Weighted clusters for the spin-1/2 Heisenberg model on an eight-coordinated tetragonal net, J = (1, 0.5)

Spins 1/2 sit on an infinite eight-coordinated tetragonal net. Its 3D cell has four sites (A1 to A4), and A1(1,0,0) is A1 shifted by (1,0,0) cells. Each cell's 16 bonds form two symmetry classes:
class 1, J₁ = 1: A1–A1(1,0,0), A1–A1(0,1,0), A2–A2(1,0,0), A2–A2(0,1,0), A3–A3(1,0,0), A3–A3(0,1,0), A4–A4(1,0,0), A4–A4(0,1,0) (making sheets)
class 2, J₂ = 0.5: A1–A2, A1–A2(−1,0,−1), A1–A3, A1–A3(0,−1,−1), A2–A4, A2–A4(0,−1,1), A3–A4, A3–A4(−1,0,1) (making separate nets)
H = Σ J Sᵢ·Sⱼ counts each bond once, with ħ = 1. Bound the ground-state energy per site, e.

Bounds are rounded outwards (lower ones down, upper ones up). Unless stated otherwise, gaps and percentages come from the printed numbers.

Let c₁, c₂ be the means of ⟨S·S⟩ over each class. Then e = 2c₁ + c₂. Adding angular momenta shows 4c₁ ≥ −3/2 on a four-arm star (A1, A1(1,0,0), A1(−1,0,0), A1(0,1,0), A1(0,−1,0)) and 4c₁ + 4c₂ ≥ −5/2 on an eight-arm star. Multiplying by 0.25 and 0.25 and summing gives e ≥ −1.0000.

Any state bounds e from above. These repeat a unit along the given cell vectors, perhaps with commuting or disjoint gates on top, so that interval arithmetic can evaluate them on the infinite lattice.
optimized unit | repeated by | e ≤
eight unentangled spins | (1,1,0) (1,0,−1) (1,−1,0) | −0.75 + 10⁻⁶
eight spins with 32 commuting gates exp(−iθSᶻSᶻ), one a bond, in local axes | (1,1,0) (1,0,−1) (1,−1,0) | −0.8626
two 12-site clusters | (2,−1,−1) (1,0,1) (0,2,0) | −0.8119
one 16-site cluster joined by four 4-site gates | (1,0,1) (1,0,−1) (0,2,0) | −0.8550

For Anderson's cluster bound, spread one cell's total couplings, 8 for c₁ and 4 for c₂, over the matching terms in a cluster, to make an operator W. Averaged over its symmetry copies, ⟨W⟩ = 4e in the ground state, so e ≥ λ/4 for its lowest eigenvalue λ. The weights can be tuned, and other terms added with weights that cancel over equivalent places, since neither changes that average. These are six of 50 clusters tried with tuned weights, each the best trade-off of bound and simplicity in its size range, except IV, picked as a weaker contrast:
I, a class-1 square with two of its 24 neighbours: A1, A1(1,0,0), A1(1,1,0), A1(0,1,0), A2(0,0,−1), A3(1,0,0)
II, a class-1 square with four of its 24 neighbours: A1, A1(1,0,0), A1(1,1,0), A1(0,1,0), A2(0,1,0), A2(0,0,−1), A3(1,0,0), A3(0,0,−1)
III, A1 with its eight neighbours and two further sites: A1, A2, A3, A2(−1,0,−1), A3(0,−1,−1), A4, A4(−1,−1,0), A1(1,0,0), A1(−1,0,0), A1(0,1,0), A1(0,−1,0)
IV, a class-2 square with eight of its 24 neighbours: A1, A2, A4, A3, A1(1,0,0), A1(0,1,0), A2(−1,0,0), A2(0,1,0), A3(1,0,0), A3(0,−1,0), A4(−1,0,0), A4(0,−1,0)
V, A1 with its eight neighbours and four further sites: A1, A2, A3, A2(−1,0,−1), A3(0,−1,−1), A4, A4(−1,−1,0), A1(1,0,0), A1(−1,0,0), A1(0,1,0), A1(0,−1,0), A1(1,−1,0), A1(−1,1,0)
VI, A1 with its eight neighbours and six further sites: A1, A2, A3, A2(−1,0,−1), A3(0,−1,−1), A4, A4(−1,−1,0), A1(1,0,0), A1(−1,0,0), A1(0,1,0), A1(0,−1,0), A1(1,−1,0), A1(−1,1,0), A1(1,1,0), A1(−1,−1,0)

The table has certified lower bounds on e, with the number of free weights in brackets. The gap is from a row's best bound to the best trial state's energy, relative to that energy's magnitude, 0.8626.
cluster | sites | bonds by class | equal weights | tuned weights | added pair terms | added four-site terms | gap | seconds
I | 6 | 4+2 | −1.2149 | −1.1615 (1) | none free | none free | 35% | <0.1
II | 8 | 4+4 | −1.1415 | none free | none free | none free | 32% | 0.1
III | 11 | 4+8 | −1.0697 | −0.9606 (1) | −0.9561 (4) | none free | 11% | 0.4
IV | 12 | 8+8 | −1.2198 | −1.1421 (1) | −1.1340 (2) | none free | 31% | 0.5
V | 13 | 8+8 | −1.1641 | −0.9585 (2) | −0.9535 (7) | not run | 11% | 1
VI | 15 | 12+8 | −1.1439 | −0.9560 (3) | −0.9506 (13) | not run | 10% | 12
On VI, tuned weights close 67% of the gap from −1.1439 and added pair terms 1.9%. The 11 sites of III beat the 12 of IV by 0.1779.

Number the sites of V from 1 to 13. Each row's terms share its weight evenly.
for | terms | equal weight | mean in a ground state of that W | tuned weight
c₁ | 1–8, 1–9, 1–10, 1–11 | 4 | −0.325 | 7.6
c₁ | 8–12, 9–13, 10–13, 11–12 | 4 | −0.490 | 0.4
c₂ | 1–2, 1–3, 1–4, 1–5 | 2 | −0.209 | 4
c₂ | 2–6, 3–6, 4–7, 5–7 | 2 | −0.490 | 0
Equal weights let c₁ be −0.490 on 8–12 but −0.325 on the equivalent 1–8. Tuning gives these two terms the weights 0.10 and 1.9, and both means become −0.347 in a mixture of the tuned W's lowest states. For total Sᶻ = 3/2, 5/2, 7/2, 9/2, 11/2, W's lowest levels are −3.8340, −3.8340, −3.8340, −3.7345, −3.6076, and no other sector goes below the least of them. With these rounded weights, interval Cholesky factorization proves W ≥ −3.8341, so e ≥ −0.9586. The table's −0.9585 comes from a separate certificate, with the weights tuned to seven decimals.

That optimum still tells apart operators that the lattice makes equivalent. Added terms equalize the sets (a) and (b) in turn, each the best of up to four tried, using two of the five further free weights.
set | added terms | mean just before its turn | weight
(a) | S·S on 1–6, 1–7 | 0.196 | −0.84
(a) | S·S on 2–3, 4–5 | 0.250 | 0.84
(b) | S·S on 6–7 | 0.243 | −2.17
(b) | S·S on 8–11, 9–10 | 0.250 | 2.17
The four earlier weights are now 7.59, 0.41, 4.58, −0.58. With this rounding, W ≥ −3.8141, so e ≥ −0.9536, a gain of 0.005. With unrounded weights, the two steps bring 61% and 39% of the gain. The table's −0.9535 comes from a separate certificate, with all seven free weights tuned to seven decimals.

The best lower bound is the table's entry for VI with added pair terms, whose certificate isn't printed. So −0.9506 ≤ e ≤ −0.8626, which is 0.1126 to 0.2006 below the unentangled state's −0.75. Quantum Monte Carlo on 1024 sites at temperature 1/40 gives an uncertified −0.8743 ± 0.0002, 87% of the way from the lower bound to the upper.
uncertified mean | optimum of cluster VI | best trial state | difference × coefficient in e
c₁ | −0.3343 | −0.3051 | 0.0584
c₂ | −0.2821 | −0.2525 | 0.0296
The last column adds up to 0.0880, which is cluster VI's gap.

Retuning cluster V, without added terms, at other values of J₂ gives these bounds, beside its uncertified means:
J₂ | e ≥ | c₁ | c₂
−0.1 | −0.7857 | −0.37 | 0.19
0.1 | −0.7795 | −0.37 | −0.17
0.3 | −0.8599 | −0.36 | −0.23
0.7 | −1.0692 | −0.33 | −0.29
0.9 | −1.1882 | −0.32 | −0.31
1.3 | −1.4425 | −0.29 | −0.33
Used as a trial state at another J₂, the original ground state has energy e + (2c₂)(J₂ − 0.5), which can't be below that row's bound. Since e ≤ −0.8626, J₂ = 1.3 gives c₂ ≥ (−1.4425 + 0.8626)/1.6 ≥ −0.363 and J₂ = 0.1 gives c₂ ≤ (−0.7795 + 0.8626)/(−0.8) ≤ −0.103.